Ground-state bootstrap of a Kerr oscillator with one- and two-photon driving

A bosonic mode a has, with no cut-off on the number of quanta,
  H = a†²a² − 3a†a − 0.5(a† + a) + 3(a†² + a²) + 0.25(a†²a + a†a²).
Bound its lowest eigenvalue E₀ on both sides.

Bounds, including derived ones, are rounded outwards (lower ones down, upper ones up). Widths and growth factors come from the printed numbers, and keep two significant digits.

Means are taken in a ground state, averaged over complex conjugation, so they are real. The equation of motion is
  [a, H] = 2a†a² + 0.5a†a + 0.25a² + 6a† − 3a − 0.5
For y(m, n) = ⟨a†ᵐaⁿ⟩, stationarity is the recursion
  2(m − n) y(m + 1, n + 1) + 0.25(m − 2n) y(m + 1, n) + 0.25(2m − n) y(m, n + 1) − 6n y(m + 1, n − 1) + (m − n)(m + n − 4) y(m, n) + 6m y(m − 1, n + 1) − 0.25n(n − 3) y(m, n − 1) + 0.25m(m − 3) y(m − 1, n) − 3n(n − 1) y(m, n − 2) + 3m(m − 1) y(m − 2, n) = 0
Some of its first cases, as ⟨[O, H]⟩ = 0, are
  O = a: 2⟨a†a²⟩ + 0.25⟨a²⟩ + 0.5⟨a†a⟩ + 3⟨a⟩ − 0.5 = 0
  O = a²: 4⟨a†a³⟩ + 0.5⟨a³⟩ + ⟨a†a²⟩ − 4⟨a²⟩ + 12⟨a†a⟩ − 0.5⟨a⟩ + 6 = 0
  O = a†a²: 2⟨a†²a³⟩ + 0.75⟨a†²a²⟩ − 6⟨a³⟩ + 11⟨a†a²⟩ + 0.5⟨a²⟩ − 0.5⟨a†a⟩ + 6⟨a⟩ = 0
  O = a³: 6⟨a†a⁴⟩ + 0.75⟨a⁴⟩ + 1.5⟨a†a³⟩ − 3⟨a³⟩ + 18⟨a†a²⟩ + 18⟨a⟩ = 0
No operator lowers the ground energy, so ⟨O†[H, O]⟩ ≥ 0:
  O = a: −2⟨a†²a²⟩ − 0.75⟨a†a²⟩ − 6⟨a²⟩ + 3⟨a†a⟩ + 0.5⟨a⟩ ≥ 0
  O = a†: 2⟨a†²a²⟩ + 0.75⟨a†a²⟩ + 6⟨a²⟩ + ⟨a†a⟩ + 0.5⟨a⟩ − 3 ≥ 0
  O = a†a: −0.25⟨a†a²⟩ − 12⟨a²⟩ + 0.5⟨a⟩ ≥ 0
  O = a²: −4⟨a†³a³⟩ − 1.5⟨a†²a³⟩ − 12⟨a†a³⟩ + 4⟨a†²a²⟩ + 0.5⟨a†a²⟩ − 6⟨a²⟩ ≥ 0
  O = a†²: 4⟨a†³a³⟩ + 1.5⟨a†²a³⟩ + 12⟨a†a³⟩ + 20⟨a†²a²⟩ + 6.5⟨a†a²⟩ + 30⟨a²⟩ + 8⟨a†a⟩ + 4⟨a⟩ − 8 ≥ 0

For a short certificate, H equals −20.68 + v†Gv, where the positive pivots of G's Gaussian elimination show that it is a sum of squares:
  v = (a², a†a, a†², a, a†, 1), G = [0.548, −0.1408, 0, 0.01335, −0.03648, 3.098; −0.1408, 0.397, 0.1408, 0.09005, 0.1081, −1.837; 0, 0.1408, 0.055, 0.03648, 0.0385, −0.4057; 0.01335, 0.09005, 0.03648, 0.02631, 0.0261, −0.1942; −0.03648, 0.1081, 0.0385, 0.0261, 0.03069, −0.4909; 3.098, −1.837, −0.4057, −0.1942, −0.4909, 20.53931], pivots ≈ 0.55, 0.36, 5.7×10⁻⁵, 0.0018, 1.1×10⁻⁴, 0.016
So E₀ ≥ −20.68.

By themselves, squares O†O with O above degree 2 add nothing, since their leading terms can't cancel. They count in the rows that impose both ⟨O†O⟩ ≥ 0 and ⟨O†[H, O]⟩ ≥ 0. The table has the least and greatest ⟨H⟩ that the constraints allow, for all O up to a degree, from exactly checked semidefinite duals. The width between them is relative to 0.184, the best upper bound's gain over the best coherent state, whose energy is about −20.283.

constraints | free moments | lower | upper | width | seconds
squares only | 8 | −20.658 | none | — | 0.01
both, degree 2 | 7 | −20.658 | −9.068 | 63 | 0.02
both, degree 3 | 10 | −20.565 | −19.541 | 5.6 | 0.05
both, degree 4 | 13 | −20.46732 | −20.456 | 0.062 | 0.07
both, degree 5 | 16 | −20.466664994 | −20.46622 | 0.0024 | 0.1
both, degree 6 | 19 | −20.466664983 | −20.46624 | 0.0023 | 0.4
both, degree 7 | 22 | −20.466664983 | −20.466664982 | 5.4×10⁻⁹ | 0.7

A trial state with 70 oscillator states gives E₀ ≤ −20.466664982. With constraints left out at degree 5, each bound's distance from the opposite end of the best interval, [−20.466664983, −20.466664982], grows by the factor in brackets:

restriction | lower | upper
O above degree 2 only annihilates | −20.501 (×2.9×10⁶) | −20.396 (×160)
O above degree 2 has at most one creation operator | −20.46745 (×65000) | −20.4656 (×2.4)
⟨O†[H, O]⟩ ≥ 0 only to degree 4, stationarity kept | −20.4666724 (×620) | −20.46620 (×1.0)
⟨O†O⟩ only to degree 4 | −20.4666698 (×400) | −20.46622 (×1.0)

With ⟨H⟩ at most the trial state's energy, the constraints bound other means, beside uncertified values.

mean of | certified at degree 5 | an optimum with squares only
a†a | [4.61374, 4.61375] | 4.64
a†²a² | [20.34465, 20.34466] | 20.16
a† + a | [−0.09319, −0.09318] | −0.065
a†² + a² | [−8.95997, −8.95996] | −8.92

The best coherent state, rounded to a = −0.1 + 2.1i, gives E₀ ≤ −20.244. The ratio ⟨a†²a²⟩/⟨a†a⟩² is in [0.9557, 0.9558], so the number distribution is narrower than Poisson's.